Young-diagram inequalities for an SU(4) strip with three sites and seven squares per cell

For each n ∈ ℤ, the sites aₙ, bₙ and cₙ have four states (colours), P swaps two sites, and

H = Σₙ [P(aₙ, bₙ) + P(bₙ, cₙ₊₁) + P(aₙ, cₙ) + P(aₙ, aₙ₊₁) + P(cₙ, cₙ₊₁) + P(cₙ, aₙ₊₂)].

Bound the ground-state energy per cell, e, in exact rationals.

Bounds are rounded outwards (lower ones down, upper ones up), but values after ≈ are rounded to the nearest. The gap and percentages come from the printed bounds.

Averaged over n, let x = ⟨P(aₙ, bₙ) + P(bₙ, cₙ₊₁)⟩/2, y = ⟨P(aₙ, cₙ)⟩, z = ⟨P(aₙ, aₙ₊₁) + P(cₙ, cₙ₊₁)⟩/2 and u = ⟨P(cₙ, aₙ₊₂)⟩, so that e = 2x + y + 2z + u. A block here is two groups of sites, with one coupling inside each and one between them. The sum P(A) of all swaps in a group equals Σ(column − row) over the boxes of its Young diagram, which has at most four rows and is written by row lengths. The swaps across are P(A; B) = P(A ∪ B) − P(A) − P(B), and α⊗β → γ gives the diagrams of A, B and A ∪ B. A block's lowest level, averaged over its images under the lattice's symmetries, is a linear inequality on the means, and a linear program combines these.

Single bonds give x ≥ −1, y ≥ −1, z ≥ −1 and u ≥ −1, so e ≥ −2 − 1 − 2 − 1 = −6. Such blocks of three or four gain nothing in x, y, z and u alone.

Blocks of five sites:
- P(b₁, c₁, a₂; a₁, c₂) is least for [21]⊗[11] → [2111], at −5 − 0 + 1 = −4, so x + y + z ≥ −2 (the last optimum had −3).
- P(c₁, a₂, a₄; c₂, a₃) is least for [21]⊗[11] → [2111], at −5 − 0 + 1 = −4, so y + 3z + 2u ≥ −4 (was −6).
Then e = (3/2)x + (1/2)(x + y + z) + (1/2)(y + 3z + 2u) ≥ −3/2 − 1 − 2 = −9/2 = −4.5. An optimal point is x = −1, y = −1/2, z = −1/2, u = −1.

Blocks of six sites:
- P(c₁, a₂, c₃, a₄; c₂, a₃) is least for [211]⊗[2] → [2211], at −5 + 2 − 1 = −4, tied with [22]⊗[11] → [2211], [22]⊗[2] → [222] and [31]⊗[11] → [3111], so y + 2z + u ≥ −2 (was −5/2).
Then e = 2x + (y + 2z + u) ≥ −2 − 2 = −4. An optimal point is x = −1, y = −1, z = 0, u = −1.

Bring in the uncoupled p = ⟨P(bₙ, cₙ) + P(bₙ, aₙ₊₁)⟩/2, q = ⟨P(aₙ, bₙ₊₁) + P(bₙ, cₙ₊₂)⟩/2, r = ⟨P(aₙ, cₙ₊₁)⟩ and t = ⟨P(aₙ, cₙ₊₂)⟩, which must cancel in the end:
- 2P(a₁, a₂, c₂, c₃; b₁, b₂) + 3P(a₁, a₂, c₂, c₃) is least for [1111]⊗[11] → [2211], at 2(−5 + 6 + 1) + 3×(−6) = −14, tied with [1111]⊗[2] → [3111] and [211]⊗[2] → [2211], so 8x + 3y + 6z + 4p + 4q + 6r + 3t ≥ −14.
- 2P(b₁, c₁; a₁) − P(b₁, c₁) is least for [11]⊗[1] → [111], at 2(−3 + 1) − (−1) = −3, tied with [2]⊗[1] → [21], so 2x + 2y − p ≥ −3.
- 2P(b₁, a₂; a₁) − P(b₁, a₂) is least for [11]⊗[1] → [111], at 2(−3 + 1) − (−1) = −3, tied with [2]⊗[1] → [21], so 2x + 2z − p ≥ −3.
- 2P(a₁, b₂; a₂) − P(a₁, b₂) is least for [11]⊗[1] → [111], at 2(−3 + 1) − (−1) = −3, tied with [2]⊗[1] → [21], so 2x + 2z − q ≥ −3.
- 3P(a₁, b₁, c₃; c₂) − P(a₁, b₁, c₃) is least for [111]⊗[1] → [1111], at 3(−6 + 3) − (−3) = −6, tied with [21]⊗[1] → [211] and [3]⊗[1] → [31], so 2x + 3z − q + 3r − t ≥ −6.
- 2P(a₁, c₂; b₁) − P(a₁, c₂) is least for [11]⊗[1] → [111], at 2(−3 + 1) − (−1) = −3, tied with [2]⊗[1] → [21], so 4x − r ≥ −3.
Then e = (1/42)(8x + 3y + 6z + 4p + 4q + 6r + 3t) + (19/252)(2x + 2y − p) + (5/252)(2x + 2z − p) + (1/42)(2x + 2z − q) + (1/14)(2x + 3z − q + 3r − t) + (5/14)(4x − r) + (7/9)(y + 2z + u) + (2/9)u ≥ −1/3 − 19/84 − 5/84 − 1/14 − 3/7 − 15/14 − 14/9 − 2/9 = −250/63 ≈ −3.9683. An optimal point is x = −62/63, y = −1/3, z = −1/3, u = −1, p = 23/63, q = 23/63, r = −59/63, t = −1/7.

All two-group blocks of up to six among nine consecutive sites (ordered a₁, b₁, c₁, a₂, …), with 17 unknowns, give e ≥ −3.9337 from 13 inequalities, a separate certificate that is not printed. The uncoupled p, q, r and t were picked with hindsight, by trying subsets of the means in this program's certificate.

From above, take products of antisymmetrized blocks. A swap is −1 inside one, and between blocks its mean is the chance of equal colours. Periods of 1, 2, 3 and 4 cells were searched.
- Single sites, repeated every two cells: give colour 1 to a₁, b₂, c₂ and colour 2 to b₁, c₁, a₂. Then x = 0, y = 0, z = 0 and u = 0, so e ≤ 0.
- Pairs, repeated every three cells: antisymmetrize a₁b₁ in colours {1, 2}, c₁c₂ in colours {3, 4}, a₂a₃ in colours {3, 4} and b₂c₃ in colours {1, 2}; give colour 1 to b₃. Then x = (−2×1 + 4×0)/6 = −1/3, y = (2×0 + 1/2)/3 = 1/6, z = (4×0 − 2×1)/6 = −1/3 and u = (1/2 + 2×0)/3 = 1/6, so e ≤ −1.
- Up to four sites, repeated every four cells: antisymmetrize a₁b₁c₁c₂ in a singlet, a₂b₂a₃c₃ in a singlet and b₃a₄b₄c₄ in a singlet. Then x = (−6×1 + 2×1/4)/8 = −11/16, y = (−3×1 + 1/4)/4 = −11/16, z = (6×1/4 − 2×1)/8 = −1/16 and u = 1/4, so e ≤ −31/16 = −1.9375.

Numerically, weighted clusters of 8 sites certify e ≥ −3.778 (0.5 s for the best cluster tried), and a matrix-product state of bond dimension 32 certifies e ≤ −2.447 (14 s). The gap between the rational bounds −3.9337 (from all two-group blocks) and −31/16 is 2.00, about 51% of the best upper bound's depth below the infinite-temperature energy of 1.5.

The matrix-product state has x = −0.662, y = −0.426, z = −0.293, u = −0.112, p = −0.089, q = 0.241, r = −0.201 and t = 0.456 (uncertified).

With coupling J on the u bonds, e = 2x + y + 2z + Ju. Leaving out the uncoupled pairs, the inequalities above give:

J | optimal x, y, z, u | e ≥
0 to 1 | −1, 0, −1, 0 | −4
1 to 4 | −1, −1, 0, −1 | −3 − J